Ground-state bootstrap of two coupled Kerr oscillators with one- and three-photon driving

Bosonic modes a and b have, with no cut-off on the number of quanta,
  H = a†²a² + a†a − 0.25(a† + a) + 2b†²b² − 2b†b − 0.25(b†³ + b³) − 0.5a†b†ab.
Bound its lowest eigenvalue E₀ on both sides.

Bounds, including derived ones, are rounded outwards (lower ones down, upper ones up). Widths, growth factors and percentages come from the printed numbers, and keep two significant digits.

H conserves b†b modulo 3. Means are taken in a ground state, averaged over all phase rotations that fix H and complex conjugation, so they are real. The equations of motion are
  [a, H] = 2a†a² − 0.5b†ab + a − 0.25
  [b, H] = −0.5a†ab + 4b†b² − 0.75b†² − 2b
Stationarity, ⟨[O, H]⟩ = 0, gives
  O = a: 2⟨a†a²⟩ − 0.5⟨b†ab⟩ + ⟨a⟩ − 0.25 = 0
  O = a²: 4⟨a†a³⟩ − ⟨b†a²b⟩ + 4⟨a²⟩ − 0.5⟨a⟩ = 0
  O = b³: −1.5⟨a†ab³⟩ + 12⟨b†b⁴⟩ − 2.25⟨b†²b²⟩ + 6⟨b³⟩ − 4.5⟨b†b⟩ − 1.5 = 0
No operator lowers the ground energy, so ⟨O†[H, O]⟩ ≥ 0:
  O = a: −2⟨a†²a²⟩ + 0.5⟨a†b†ab⟩ − ⟨a†a⟩ + 0.25⟨a⟩ ≥ 0
  O = a†: 2⟨a†²a²⟩ − 0.5⟨a†b†ab⟩ + 5⟨a†a⟩ − 0.5⟨b†b⟩ − 0.25⟨a⟩ + 1 ≥ 0
  O = b: 0.5⟨a†b†ab⟩ − 4⟨b†²b²⟩ + 0.75⟨b³⟩ + 2⟨b†b⟩ ≥ 0
  O = b†: −0.5⟨a†b†ab⟩ + 4⟨b†²b²⟩ − 0.75⟨b³⟩ − 0.5⟨a†a⟩ + 6⟨b†b⟩ − 2 ≥ 0
  O = a†a: 0.25⟨a⟩ ≥ 0
  O = a†b: 2.5⟨a†²b†a²b⟩ − 4.5⟨a†b†²ab²⟩ + 0.75⟨a†ab³⟩ + 8⟨a†b†ab⟩ − 4.5⟨b†²b²⟩ − 0.25⟨b†ab⟩ + 0.75⟨b³⟩ + 3⟨b†b⟩ ≥ 0

A product of two consecutive integers is nonnegative, so it may be subtracted:
  H − 0.0008(a†a − 1)(a†a − 2) − (b†b − 1)(b†b − 2) − 0.0007(b†b − 2)(b†b − 3) − 0.006(a†a + b†b − 1)(a†a + b†b − 2) − 0.0008(a†a + b†b − 2)(a†a + b†b − 3) = 0.9924a†²a² − 0.5136a†b†ab + 0.9925b†²b² − 0.25(b†³ + b³) + 1.0168a†a + 0.018b†b − 0.25(a† + a) − 2.0226
This equals −2.36 + Σ v†Gv, where the positive pivots of G's Gaussian elimination show that it is a sum of squares:
  v = (a², b†b, a†a, a, a†, 1), G = [0.5924, 0, 0, −0.1, 0, 0; 0, 0.2, −0.2568, −0.08, 0.08, −0.131; 0, −0.2568, 0.4, 0.2, −0.1, 0.1; −0.1, −0.08, 0.2, 0.3768, 0, −0.08; 0, 0.08, −0.1, 0, 0.04, −0.07; 0, −0.131, 0.1, −0.08, −0.07, 0.2174], pivots ≈ 0.59, 0.20, 0.070, 0.19, 0.0038, 0.034
    v†Gv = 0.9924a†²a² − 0.5136a†b†ab + 0.2b†²b² + 1.0168a†a − 0.062b†b − 0.25(a† + a) + 0.2574
  v = (b², b†), G = [0.7925, −0.25; −0.25, 0.08], pivots ≈ 0.79, 0.0011
    v†Gv = 0.7925b†²b² − 0.25(b†³ + b³) + 0.08b†b + 0.08
So E₀ ≥ −2.36. With squares only, the optimum has ⟨(b†b − 1)(b†b − 2)⟩ = −0.21, which no whole number of quanta allows. Imposing the sign of such products, near the mean numbers that diagonalization gives for the Kerr modes and their total, closes 72% of its distance from the best upper bound found below.

By themselves, squares O†O with O above degree 2 add nothing, since their leading terms can't cancel. They count in the rows that impose both ⟨O†O⟩ ≥ 0 and ⟨O†[H, O]⟩ ≥ 0, which do not use the products. The table has the least and greatest ⟨H⟩ that the constraints allow, for all O up to a degree, from exactly checked semidefinite duals. The width between them is relative to 1.40, the best upper bound's gain over the best coherent state, whose energy is about −0.799.

constraints | free moments | lower | upper | width | seconds
squares only | 16 | −2.435 | none | — | 0.02
squares and such products | 16 | −2.262 | none | — | 0.04
both, degree 2 | 23 | −2.435 | −0.32 | 1.5 | 0.06
both, degree 3 | 51 | −2.1960 | −1.33 | 0.62 | 0.2
both, degree 4 | 93 | −2.19486495 | −2.1948590 | 4.3×10⁻⁶ | 2
both, degree 5 | 151 | −2.19486495 | −2.19486494 | 7.1×10⁻⁹ | 18

A trial state with 30 oscillator states a mode gives E₀ ≤ −2.19486494. With constraints left out at degree 4, and a looser tolerance that alone can cost up to 2×10⁻⁸, each bound's distance from the opposite end of the best interval, [−2.19486495, −2.19486494], grows by the factor in brackets:

restriction | lower | upper
O above degree 2 only annihilates | −2.281 (×8.6×10⁶) | −0.43 (×3.0×10⁵)
O above degree 2 has at most one creation operator | −2.19499 (×13000) | −2.02 (×29000)
no O above degree 2 mixes modes | −2.1990 (×4.1×10⁵) | −0.93 (×2.1×10⁵)
⟨O†[H, O]⟩ ≥ 0 only to degree 3, stationarity kept | −2.19486496 (×2.0) | −2.19437 (×83)
⟨O†O⟩ only to degree 3 | −2.19497 (×11000) | −1.95 (×41000)

With ⟨H⟩ at most the trial state's energy, the constraints bound other means, beside uncertified values.

mean of | certified at degree 4 | an optimum with squares only
a†a | [0.16887, 0.16888] | 0.25
b†b | [1.01450, 1.01451] | 1.30
a†²a² | [0.004406, 0.004409] | 0.0072
a† + a | [0.79447, 0.79449] | 0.94
a†² + a² | [0.12595, 0.12596] | 0.16
a†b†ab | [0.17170, 0.17171] | 0.33

The best coherent state, rounded to a = 0.3 and b = 0.8, gives E₀ ≤ −0.797. On the Fock states |0, 1⟩, |0, 4⟩, |1, 1⟩, |1, 4⟩, |2, 1⟩,
  H = [−2, −0.5√6, −0.25, 0, 0; −0.5√6, 16, 0, −0.25, 0; −0.25, 0, −1.5, −0.5√6, −0.25√2; 0, −0.25, −0.5√6, 15, 0; 0, 0, −0.25√2, 0, 1],
and the vector (1, 0.07, 0.44, 0.03, 0.05) gives E₀ ≤ −2.1935. The ratio ⟨a†²a²⟩/⟨a†a⟩² is in [0.1544, 0.1547], so the number distribution is narrower than Poisson's. The variance of a + a† is in [0.8324, 0.8326], below the vacuum's 1. The covariance of a†a and b†b is positive, in [0.000369, 0.000392].